Raising a lower bound with T1 and T2 operators, a few at a time: two S–H σ bonds of the cation FC[SH2+]

The cation CH₄FS⁺ (SMILES FC[SH2+]). Bond lengths in Å: S–H6, S–H7 1.36. We keep 4 electrons in 4 delocalized RHF/cc-pVDZ orbitals, named by their main parts, and freeze the other 30. Filled in the mean field: 1 = σ(S–H6) + σ(S–H7), 2 = σ(S–H6) − σ(S–H7). Empty: 3 = σ*(S–H6) − σ*(S–H7), 4 = σ*(S–H6) + σ*(S–H7).

Let a_p and b_p remove an up and a down electron from orbital p, and E_pq = a_p†a_q + b_p†b_q. Then H = Σ h_pq E_pq + ½ Σ (pq|rs) (E_pq E_rs − δ_qr E_ps) is defined by these rounded integrals, with h_pq = h_qp and (pq|rs) = (qp|rs) = (rs|pq). Any others are set to zero. That can drop small repulsion integrals. With that and the rounding, this H is only a model of the active space. Energies are in millihartree.
h11 = −2513, h22 = −2211, h33 = −1565, h44 = −1588, h14 = −144, h23 = −12
(11|11) = 563, (11|22) = 491, (11|33) = 435, (11|44) = 480, (22|22) = 483, (22|33) = 439, (22|44) = 440, (33|33) = 434, (33|44) = 419, (44|44) = 453
(12|12) = 135, (13|13) = 48, (14|14) = 87, (23|23) = 92, (24|24) = 62, (34|34) = 102
(11|14) = 52, (11|23) = −17, (22|14) = 19, (22|23) = 2, (44|14) = 16, (44|23) = −31
(12|13) = −45, (12|24) = −55, (12|34) = 98, (13|24) = 51, (13|34) = −56, (14|23) = 63, (24|34) = −66

E₀ is the lowest energy of this finite-basis H for 4 electrons with total spin 0. ⟨H⟩ is linear in the moments γ_pq = ⟨E_pq⟩ and Γ(pq|rs) = ⟨E_pq E_rs⟩ − δ_qr γ_ps, the spin-free one- and two-electron reduced density matrices (RDMs). As H is real, we can take the state to be real, with γ_pq = γ_qp and Γ(pq|rs) = Γ(rs|pq) = Γ(qp|sr). Minimizing ⟨H⟩ over all values of the moments that meet a chosen set of necessary conditions is a semidefinite program, and gives a lower bound (the variational 2-RDM method, or bootstrap).

Our operators are the excitations E_pq, the triplet excitations M_pq = √6 b_p†a_q, the singlet pairs S_pq = b_q a_p + b_p a_q, the triplet pairs T_pq = √6 a_q a_p, the hole pairs S† and T†, and c_p = √2 a_p and c†. The square roots only clear fractions. Averaging a state over all directions of its spin leaves γ and Γ unchanged, so we always do so, for trial states too. Then γ and Γ determine the averages of our operators' products, through ⟨a_p†a_q⟩ = γ_pq/2, ⟨a_p†b_r†b_s a_q⟩ = [2Γ(pq|rs) + Γ(ps|rq)]/6 and ⟨a_p†a_r†a_s a_q⟩ = [Γ(pq|rs) − Γ(ps|rq)]/6, and the same with a and b exchanged.

The N-representability conditions that we impose are:
- Sum rules, two for the number of electrons and one for the total spin: Σ γ_pp = 4, Σ_r Γ(pq|rr) = 3γ_pq and Σ_r Γ(pr|rq) = 0.
- The square O†O has ⟨O†O⟩ ≥ 0 for every real combination O of the operators in a chosen basis, so that their moment matrix ⟨A†B⟩ is positive semidefinite. It has a block for each type of operator, and the constant 1 counts as type E. Complete blocks give the P (S, T), Q (S†, T†) and G (E, M) conditions.

For a cubic operator O, the three-body terms cancel in the anticommutator {O†, O} = O†O + OO†, which we take as its square. So ⟨{O†, O}⟩ ≥ 0 is one more condition on the same moments (Erdahl). Cubic operators in the basis get blocks of their own, with entries ⟨{A†, B}⟩. The blocks Ec and Ma hold the products E_pq c_r (spin 1/2) and M_pq a_r (spin 3/2), and if complete they give the T2 condition. Sc and Ta hold S_pq c_r (spin 1/2) and T_pq a_r (spin 3/2), and give T1. Not all are independent, as S_pq c_r + S_qr c_p + S_rp c_q = 0.

This H is small enough to diagonalize, so we do that first. To make a trial state, we take the main kets of the exact lowest state, and optimize and round their amplitudes. This trial state, which we don't normalize, gives an upper bound. In its kets, pq creates the singlet pair a_p†b_q† + a_q†b_p†, and pp creates a_p†b_p†.
ψ = 1000|11 22⟩ − 78|11 33⟩ − 53|22 44⟩ − 47|11 44⟩ + 42|12 34⟩ − 27|22 33⟩ + 9|33 44⟩ − 5|11 23⟩ − 3|14 22⟩ − 3|14 23⟩
Its energy is U ≈ −6733.982, and its correlation energy, counted from its first ket, is 26. The orbitals hold 1.99, 1.98, 0.02 and 0.02 electrons, each rounded separately. By the gap we mean U minus the lower bound, and by a gain or loss a rise or fall of the lower bound. We also use E₀ to judge our progress and decide when to stop.

We start with every linear and quadratic operator in the basis. The bound is then −6734.728.

At each step we look for single operators or small groups that would rule out the current minimizer, and shortlist them, mainly by cheap estimates that use ψ. We try each candidate by solving again, and keep the one that raises the bound most per operator. Those that we show or work through are picked afterwards: the winner, and a sample that favours large gains and violations. Choices are made before rounding, and ties or very near ties are broken arbitrarily. Gains, losses and computed bounds follow from the rounded gaps, so a very small gain or loss shows as zero. Moments, matrix entries, weights and other diagnostics are each rounded from unrounded values, so they can disagree in the last digits, or show as zero when small. Numbers are computed in floating point unless they are called proved. Proved bounds are rounded outwards, and the windows between them come from the printed numbers, as do percentages. By the minimizer we mean the optimal moments, taken near their analytic centre if they aren't unique.

The dual solution is a certificate: it writes ⟨H⟩ as the bound plus nonnegative terms, such as weighted squares. A term's slack is its value in ψ, so the slacks add up to the gap and show where the bound, or ψ, falls short. In a tight certificate, an operator's square can therefore have a large weight only if the operator nearly annihilates ψ. A certificate's split into squares isn't unique, so squares that we quote in different places can come from different splits. If a square averages to −v at the minimizer, forcing it up to zero should raise the bound by about kv²/2, where k is its stiffness. A new operator often gains more than that, since it allows other squares too. One extra solve gives the stiffness of every square: 1/k = gᵀ(∇²Φ)⁻¹g, where g is the gradient of that average with respect to the independent moments, and Φ = −μ Σ log det is the interior-point solver's barrier, summed over the blocks and scalar inequalities, at the central path's point with μ = gap/200.

Step 1. The gap is 0.746. We try 22 candidates, and show 11.
Terms with most slack, taking at most one from each block: the square of E12 + 0.81 E43 + 0.36 E34 + 0.23 E21 + … with weight 221 has 0.31; the square of M13 + M24 + 0.85 M34 + 0.71 M12 + … with weight 26 has 0.21.
(a) The minimizer has Γ(33|33) = 0.0167 (0.0135 in ψ) and Γ(34|34) = 0.0115 (0.0100 in ψ; coefficient 102 in ⟨H⟩, counting every term with this moment). For A = M32a4, B = M31a3 and C = M42a3,
⟨{A†, A}⟩ = 3γ33 − 2Γ(22|33) + Γ(22|44) − Γ(23|32) − Γ(24|42) − 2Γ(33|44) − Γ(34|43) = 0.056
⟨{A†, B}⟩ = Γ(12|34) − Γ(14|32) = −0.0354, ⟨{B†, B}⟩ = 3γ33 − Γ(11|33) − 2Γ(13|31) − 3Γ(33|33) = 0.018
⟨{A†, C}⟩ = −3Γ(34|34) = −0.035, ⟨{B†, C}⟩ = −2Γ(12|43) − Γ(13|42) = 0.017, ⟨{C†, C}⟩ = 3γ44 + Γ(22|33) − 2Γ(22|44) − Γ(23|32) − Γ(24|42) − 2Γ(33|44) − Γ(34|43) = 0.017
So O = A + 0.9B + 0.8C has ⟨{O†, O}⟩ = −0.014, against 0.0005 in ψ.
Adding M31a3, M32a4 and M42a3 would give the enlarged matrix the lowest eigenvalue −0.0051, whose eigenvector's square has stiffness 62000, which suggests a gain of 0.81, except that a gain can't exceed the gap. They gain 0.520, though none of them helps alone.
(b) The minimizer has γ33 = 0.0226 (0.0210 in ψ) and Γ(34|34) = 0.0115 (0.0100 in ψ; coefficient 102 in ⟨H⟩). For A = S33c2 and B = S44c2,
⟨{A†, A}⟩ = 8 − 4γ22 − 8γ33 + 4Γ(22|33) + 4Γ(33|33) = 0.0222
⟨{A†, B}⟩ = 4Γ(34|34) = 0.0461, ⟨{B†, B}⟩ = 8 − 4γ22 − 8γ44 + 4Γ(22|44) + 4Γ(44|44) = 0.074
So O = A − 0.6B has ⟨{O†, O}⟩ = −0.0065, against 0.00025 in ψ.
Adding S33c2 and S44c2 would give eigenvalue −0.0048 and stiffness 21000, so we expect 0.24. They gain 0.272, though neither helps alone.
Gains from other candidates: M11a3 and M12a4 → 0.301; M31a3 and M32a4 → 0.293; M31a4, M32a3 and M41a3 → 0.450; M31a4, M41a3 and M42a4 → 0.518; M41a3 and M42a4 → 0.307; S11c3 and S12c4 → 0.285; S33c1 and S34c2 → 0.295; S33c2, S34c1 and S44c2 → 0.482; S34c1 and S44c2 → 0.278.
We keep M31a3, M32a4 and M42a3. Since M32a4 takes an electron from the nearly empty orbital 4, and its adjoint takes an electron from the nearly empty orbital 3, both nearly annihilate ψ, and its square averages to only 0.052 there. The new certificate has M32a4 in the square of M32a4 + 0.94 M31a3 + 0.7 M42a3, with weight 65, and its cross terms with M32a4 supply 123 of the coefficient 196 of Γ(12|34) in ⟨H⟩.

Step 2. The gap is 0.226. We try 23 candidates, and show 8.
(a) The minimizer has Γ(33|33) = 0.0152 (0.0135 in ψ) and Γ(11|33) = 0.0334 (0.0314 in ψ). For A = M31a3, B = M32a4 and C = M23a4,
⟨{A†, A}⟩ = 3γ33 − Γ(11|33) − 2Γ(13|31) − 3Γ(33|33) = 0.0234
⟨{A†, B}⟩ = Γ(12|34) − Γ(14|32) = −0.0359, ⟨{B†, B}⟩ = 3γ33 − 2Γ(22|33) + Γ(22|44) − Γ(23|32) − Γ(24|42) − 2Γ(33|44) − Γ(34|43) = 0.0550
⟨{A†, C}⟩ = Γ(13|24) + 2Γ(14|23) = −0.269, ⟨{B†, C}⟩ = −3Γ(23|23) = 0.487, ⟨{C†, C}⟩ = 3γ22 − 2Γ(22|33) − 2Γ(22|44) − Γ(23|32) − Γ(24|42) + Γ(33|44) − Γ(34|43) = 5.89
So O = A + 0.9B − 0.03C has ⟨{O†, O}⟩ = −0.0015, against 0.00020 in ψ.
Adding M23a4 would give eigenvalue −0.00084 and stiffness 340000, so we expect 0.12. It gains 0.077.
(b) The minimizer has γ33 = 0.0222 (0.0210 in ψ) and Γ(34|43) = 0.0065 (0.0072 in ψ; coefficient 102 in ⟨H⟩). For A = S34c1, B = S44c2 and C = S11c2,
⟨{A†, A}⟩ = 4 − 2γ11 − 2γ33 − 2γ44 + Γ(11|33) + Γ(11|44) + 2Γ(33|44) + 2Γ(34|43) = 0.02806
⟨{A†, B}⟩ = 2Γ(12|34) = −0.04487, ⟨{B†, B}⟩ = 8 − 4γ22 − 8γ44 + 4Γ(22|44) + 4Γ(44|44) = 0.0731
⟨{A†, C}⟩ = −2Γ(13|24) − 2Γ(14|23) = 0.338, ⟨{B†, C}⟩ = 4Γ(14|14) = −0.415, ⟨{C†, C}⟩ = 8 − 8γ11 − 4γ22 + 4Γ(11|11) + 4Γ(11|22) = 7.85
So O = A + 0.5B − 0.016C has ⟨{O†, O}⟩ = −0.00070, against 0.00016 in ψ.
Adding S11c2, S34c1 and S44c2 would give eigenvalue −0.00059 and stiffness 130000, so we expect 0.023. They gain 0.030, though none of them helps alone.
(c) For A = M21a2 and B = M32a4,
⟨{A†, A}⟩ = 3γ22 − Γ(11|22) − 2Γ(12|21) − 3Γ(22|22) = −0.00004
⟨{A†, B}⟩ = Γ(12|34) + 2Γ(14|32) = 0.0044, ⟨{B†, B}⟩ = 3γ33 − 2Γ(22|33) + Γ(22|44) − Γ(23|32) − Γ(24|42) − 2Γ(33|44) − Γ(34|43) = 0.055
So O = A − 0.1B has ⟨{O†, O}⟩ = −0.00037, against 0.00030 in ψ.
Adding M21a2 would give eigenvalue −0.00056 and stiffness 36000, so we expect 0.006. It gains 0.007.
Gains from other candidates: M11a3, M12a4 and M21a4 → 0.014; M11a3, M12a4 and M41a2 → 0.062; M12a3, M21a2 and M21a3 → 0.053; M21a2, M23a4 and M31a2 → 0.110; M41a4 → 0.007.
We keep M23a4.

Step 3. The gap is 0.149. We try 22 candidates, and show 7.
Terms with most slack: the square of E24 + 0.76 E13 − 0.4 E12 − 0.36 E34 + … with weight 159 has 0.045; the square of T23 + 0.77 T14 with weight 48 has 0.018; the square of T14† + 0.77 T23† with weight 48 has 0.018.
(a) The minimizer has Γ(23|32) = −0.0036 (−0.0043 in ψ; coefficient 92 in ⟨H⟩) and Γ(33|33) = 0.0141 (0.0135 in ψ). For A = M21a2, B = M31a3, C = M32a4 and D = M23a4,
⟨{A†, A}⟩ = 3γ22 − Γ(11|22) − 2Γ(12|21) − 3Γ(22|22) = 0.00019
⟨{A†, B}⟩ = −Γ(22|33) − 2Γ(23|32) = −0.00230, ⟨{B†, B}⟩ = 3γ33 − Γ(11|33) − 2Γ(13|31) − 3Γ(33|33) = 0.02368
⟨{A†, C}⟩ = Γ(12|34) + 2Γ(14|32) = 0.00278, ⟨{B†, C}⟩ = Γ(12|34) − Γ(14|32) = −0.03485, ⟨{C†, C}⟩ = 3γ33 − 2Γ(22|33) + Γ(22|44) − Γ(23|32) − Γ(24|42) − 2Γ(33|44) − Γ(34|43) = 0.0534
⟨{A†, D}⟩ = Γ(13|24) − Γ(14|23) = 0.0207, ⟨{B†, D}⟩ = Γ(13|24) + 2Γ(14|23) = −0.269, ⟨{C†, D}⟩ = −3Γ(23|23) = 0.472, ⟨{D†, D}⟩ = 3γ22 − 2Γ(22|33) − 2Γ(22|44) − Γ(23|32) − Γ(24|42) + Γ(33|44) − Γ(34|43) = 5.89
So O = A + 0.8B + 0.61C − 0.02D has ⟨{O†, O}⟩ = −0.00047, against 0.00022 in ψ.
Adding M21a2 would give eigenvalue −0.00031 and stiffness 310000, so we expect 0.015. It gains 0.022.
(b) The minimizer has Γ(11|44) = 0.0153 (0.0161 in ψ) and Γ(22|44) = 0.0180 (0.0185 in ψ). For A = S14c2 and B = S12c4,
⟨{A†, A}⟩ = 4 − 2γ11 − 2γ22 − 2γ44 + Γ(11|22) + 2Γ(11|44) + 2Γ(14|41) + Γ(22|44) = 0.00890
⟨{A†, B}⟩ = −2 + γ11 + γ22 + γ44 − Γ(11|22) − Γ(11|44) − Γ(12|21) − Γ(14|41) + Γ(24|42) = −0.01619, ⟨{B†, B}⟩ = 4 − 2γ11 − 2γ22 − 2γ44 + 2Γ(11|22) + Γ(11|44) + 2Γ(12|21) + Γ(22|44) = 0.0284
So O = A + 0.6B has ⟨{O†, O}⟩ = −0.00030, against 0.00010 in ψ.
Adding S12c4 and S14c2 would give eigenvalue −0.00025 and stiffness 140000, so we expect 0.004. They gain 0.008, though neither helps alone.
Gains from other candidates: M12a3, M21a2 and M21a3 → 0.048; M21a3 → 0.008; M31a2 → 0.008; M33a4 → 0.003; M41a4 → 0.022.
We keep M21a2, which takes two electrons from σ(S–H6) + σ(S–H7) and σ(S–H6) − σ(S–H7) and puts one into σ(S–H6) − σ(S–H7). The new certificate has M21a2 in the square of M31a3 − 0.89 M42a3 + 0.81 M21a2 + 0.36 M32a4 + …, with weight 90, and its cross terms with M21a2 supply 52 of the coefficient 196 of Γ(12|34) in ⟨H⟩.

Step 4. The gap is 0.127. We try 22 candidates, and show 11.
Slack in each block or other part of the certificate, leaving out any that rounds to zero: E 0.060, M 0.024, S 0.015, S† 0.008, T 0.007, T† 0.007, Ma 0.006.
(a) The minimizer has Γ(22|23) = −0.016 (−0.010 in ψ; coefficient 4 in ⟨H⟩) and Γ(14|22) = −0.004 (−0.011 in ψ; coefficient 38 in ⟨H⟩). For A = M21a2, B = M22a4 and C = M21a3,
⟨{A†, A}⟩ = 3γ22 − Γ(11|22) − 2Γ(12|21) − 3Γ(22|22) = 0.0003
⟨{A†, B}⟩ = 2Γ(12|24) + Γ(14|22) = −0.0011, ⟨{B†, B}⟩ = 3γ22 − 3Γ(22|22) − Γ(22|44) − 2Γ(24|42) = 0.0226
⟨{A†, C}⟩ = Γ(11|23) − Γ(12|31) − 3Γ(22|23) = 0.0039, ⟨{B†, C}⟩ = Γ(12|34) − Γ(14|32) = −0.0338, ⟨{C†, C}⟩ = 3γ22 − 2Γ(11|22) + Γ(11|33) − Γ(12|21) − Γ(13|31) − 2Γ(22|33) − Γ(23|32) = 0.0521
So O = A − 0.7B − 0.5C has ⟨{O†, O}⟩ = −0.0016, against 0.00024 in ψ.
Adding M21a3 and M22a4 would give eigenvalue −0.0011 and stiffness 40000, so we expect 0.024. They gain 0.044, and separately they gain 0.007 and 0.011.
(b) The minimizer has Γ(22|23) = −0.016 (−0.010 in ψ; coefficient 4 in ⟨H⟩). For A = M21a2, B = M12a3 and C = M21a3,
⟨{A†, A}⟩ = 3γ22 − Γ(11|22) − 2Γ(12|21) − 3Γ(22|22) = 0.0003
⟨{A†, B}⟩ = 3Γ(12|13) = −0.0001, ⟨{B†, B}⟩ = 3γ11 − 2Γ(11|22) − 2Γ(11|33) − Γ(12|21) − Γ(13|31) + Γ(22|33) − Γ(23|32) = 0.0160
⟨{A†, C}⟩ = Γ(11|23) − Γ(12|31) − 3Γ(22|23) = 0.0039, ⟨{B†, C}⟩ = −3Γ(12|12) = −0.0261, ⟨{C†, C}⟩ = 3γ22 − 2Γ(11|22) + Γ(11|33) − Γ(12|21) − Γ(13|31) − 2Γ(22|33) − Γ(23|32) = 0.052
So O = A − 0.5B − 0.3C has ⟨{O†, O}⟩ = −0.0011, against 0.00062 in ψ.
Adding M12a3 and M21a3 would give eigenvalue −0.0012 and stiffness 16000, so we expect 0.012. They gain 0.026, and separately they gain 0.002 and 0.007.
Gains from other candidates: M11a4 → 0.004; M21a3 → 0.007; M22a4 → 0.011; M31a2 → 0.011; M32a3, M41a3 and M43a4 → 0.023; M33a4 → 0.013; M43a4 → 0.001; S14c2 and S24c1 → 0.007; S23c4, S24c3 and S33c4 → 0.008.
We keep M21a3 and M22a4. Since M21a3 takes an electron from the nearly empty orbital 3, and its adjoint puts an electron into the nearly full σ(S–H6) + σ(S–H7), both nearly annihilate ψ, and its square averages to only 0.052 there. The new certificate has M21a3 in the square of M21a2 − 0.62 M32a4 − 0.42 M22a4 − 0.39 M42a3 − 0.31 M21a3 + …, with weight 42, and its cross terms with M21a3 supply −30 of the coefficient −110 of Γ(12|42) in ⟨H⟩.

Step 5. The gap is 0.083. We try 22 candidates, and show 8.
(a) The minimizer has Γ(14|22) = −0.0125 (−0.0107 in ψ; coefficient 38 in ⟨H⟩). For A = M21a2, B = M12a3, C = M22a4 and D = M32a4,
⟨{A†, A}⟩ = 3γ22 − Γ(11|22) − 2Γ(12|21) − 3Γ(22|22) = 0.00040
⟨{A†, B}⟩ = 3Γ(12|13) = 0.00012, ⟨{B†, B}⟩ = 3γ11 − 2Γ(11|22) − 2Γ(11|33) − Γ(12|21) − Γ(13|31) + Γ(22|33) − Γ(23|32) = 0.0164
⟨{A†, C}⟩ = 2Γ(12|24) + Γ(14|22) = −0.00098, ⟨{B†, C}⟩ = −2Γ(12|43) − Γ(13|42) = 0.01861, ⟨{C†, C}⟩ = 3γ22 − 3Γ(22|22) − Γ(22|44) − 2Γ(24|42) = 0.0228
⟨{A†, D}⟩ = Γ(12|34) + 2Γ(14|32) = 0.0035, ⟨{B†, D}⟩ = −3Γ(13|43) = −0.0009, ⟨{C†, D}⟩ = 3γ23 − 3Γ(22|23) − 2Γ(23|44) − Γ(24|43) = 0.0010, ⟨{D†, D}⟩ = 3γ33 − 2Γ(22|33) + Γ(22|44) − Γ(23|32) − Γ(24|42) − 2Γ(33|44) − Γ(34|43) = 0.051
So O = A − 0.5B + 0.5C − 0.1D has ⟨{O†, O}⟩ = −0.00059, against 0.00018 in ψ.
Adding M12a3 would give eigenvalue −0.00060 and stiffness 24000, so we expect 0.004. It gains 0.013.
(b) The minimizer has Γ(33|44) = 0.0091 (0.0078 in ψ) and Γ(33|33) = 0.0143 (0.0135 in ψ). For A = M42a3, B = M33a4 and C = M32a4,
⟨{A†, A}⟩ = 3γ44 + Γ(22|33) − 2Γ(22|44) − Γ(23|32) − Γ(24|42) − 2Γ(33|44) − Γ(34|43) = 0.01650
⟨{A†, B}⟩ = 3Γ(24|34) = 0.00147, ⟨{B†, B}⟩ = 3γ33 − 3Γ(33|33) − Γ(33|44) − 2Γ(34|43) = 0.00058
⟨{A†, C}⟩ = −3Γ(34|34) = −0.02897, ⟨{B†, C}⟩ = −3Γ(23|33) + Γ(23|44) − Γ(24|43) = −0.00157, ⟨{C†, C}⟩ = 3γ33 − 2Γ(22|33) + Γ(22|44) − Γ(23|32) − Γ(24|42) − 2Γ(33|44) − Γ(34|43) = 0.0514
So O = A − 0.8B + 0.5C has ⟨{O†, O}⟩ = −0.00034, against 0.00013 in ψ.
Adding M33a4 would give eigenvalue −0.00040 and stiffness 68000, so we expect 0.005. It gains 0.009.
Gains from other candidates: M11a3 and M43a4 → 0.004; M11a4 → 0.009; M12a4 and M43a4 → 0.004; S11c3, S14c2 and S22c3 → 0.005; S11c3, S14c2 and S44c3 → 0.006; S14c2 and S24c1 → 0.004.
We keep M12a3. The new certificate has M12a3 in the square of M32a4 + 0.99 M31a3 − 0.7 M22a4 + 0.53 M12a3 + …, with weight 25, and its cross terms with M12a3 supply 38 of the coefficient 196 of Γ(12|43) in ⟨H⟩.

Step 6. The gap is 0.070. We try 22 candidates.
Terms with most slack: the square of E13 + 0.84 E24 − 0.16 E12 − 0.16 E34 + … with weight 167 has 0.018; the square of M42a3 + 0.54 M32a4 − 0.26 M21a2 + 0.19 M22a4 + … with weight 87 has 0.007.
As a check, we then solve for each operator not yet in block Ma, with these gains: M11a2 → 0.000; M11a3 → 0.000; M11a4 → 0.023; M12a4 → 0.000; M13a4 → 0.000; M21a4 → 0.000; M22a3 → 0.000; M31a2 → 0.017; M31a4 → 0.000; M32a3 → 0.000; M33a4 → 0.023; M41a2 → 0.000; M41a3 → 0.000; M41a4 → 0.000; M42a4 → 0.000; M43a4 → 0.002.
The best of these is also the best of our candidates. We keep M11a4.

With 9 operators added, the bound is −6734.029 and the gap is 0.047. We stop here, because little is left to gain in this way.

To judge what completing one block would gain, we can add up kv²/2 over the negative eigenvectors that it would have at the last minimizer:
block | lowest eigenvalue | Σ kv²/2 | gain
Ec | −0.0018 | 0.18 | 0.040
Ma | −0.0013 | 0.042 | 0.027
Sc | −0.0013 | 0.041 | 0.027
Ta | 0 | 0 | 0.000
Completing every cubic block would leave a gap of 0.007.

The sum-of-squares certificate for the conditions that we chose, rounded to rational numbers and verified in exact arithmetic, proves E₀ ≥ −6734.029. These are some of its main squares:
weight | operator | slack
265 | E14 + 0.59 E23 + 0.09 E32 + 0.08 E41 + … | 0.011
152 | E13 + 0.83 E24 + 0.08 E12 + 0.08 E43 + … | 0.011
55 | M14 + 0.93 M23 − 0.11 M32 − 0.09 M41 + … | 0.006
215 | M31a3 + 0.6 M32a4 + 0.47 M21a2 − 0.44 M42a3 + … | 0.001
90 | M42a3 + 0.5 M32a4 − 0.29 M11a4 − 0.24 M21a2 + … | 0.001
79 | M21a2 − 0.21 M22a4 − 0.16 M21a3 − 0.11 M32a4 + … | 0.004
To see why E14 and E32 go together, note that E14|12 34⟩ = −E32|11 22⟩ and E14|14 23⟩ = 2 E32|11 22⟩. In ψ, |12 34⟩, |14 23⟩ and |11 22⟩ have amplitudes 42, −3 and 1000, so they cancel in E14 + 0.048 E32. Its square averages to 0.0056 in ψ, against 0.010 for E14 alone.
Note that M14|22 44⟩ = −M41|11 22⟩. These kets have amplitudes −53 and 1000 in ψ, so they cancel in M14 − 0.053 M41. Its square averages to 0.011 in ψ, against 0.027 for M14 alone.

With the trial state, we have proved −6734.029 ≤ E₀ ≤ −6733.981, a window of 0.048, or 0.18% of ψ's correlation energy. Our earlier diagonalization gave E₀ ≈ −6733.989, so the lower bound is off by 0.040 and the upper by 0.008.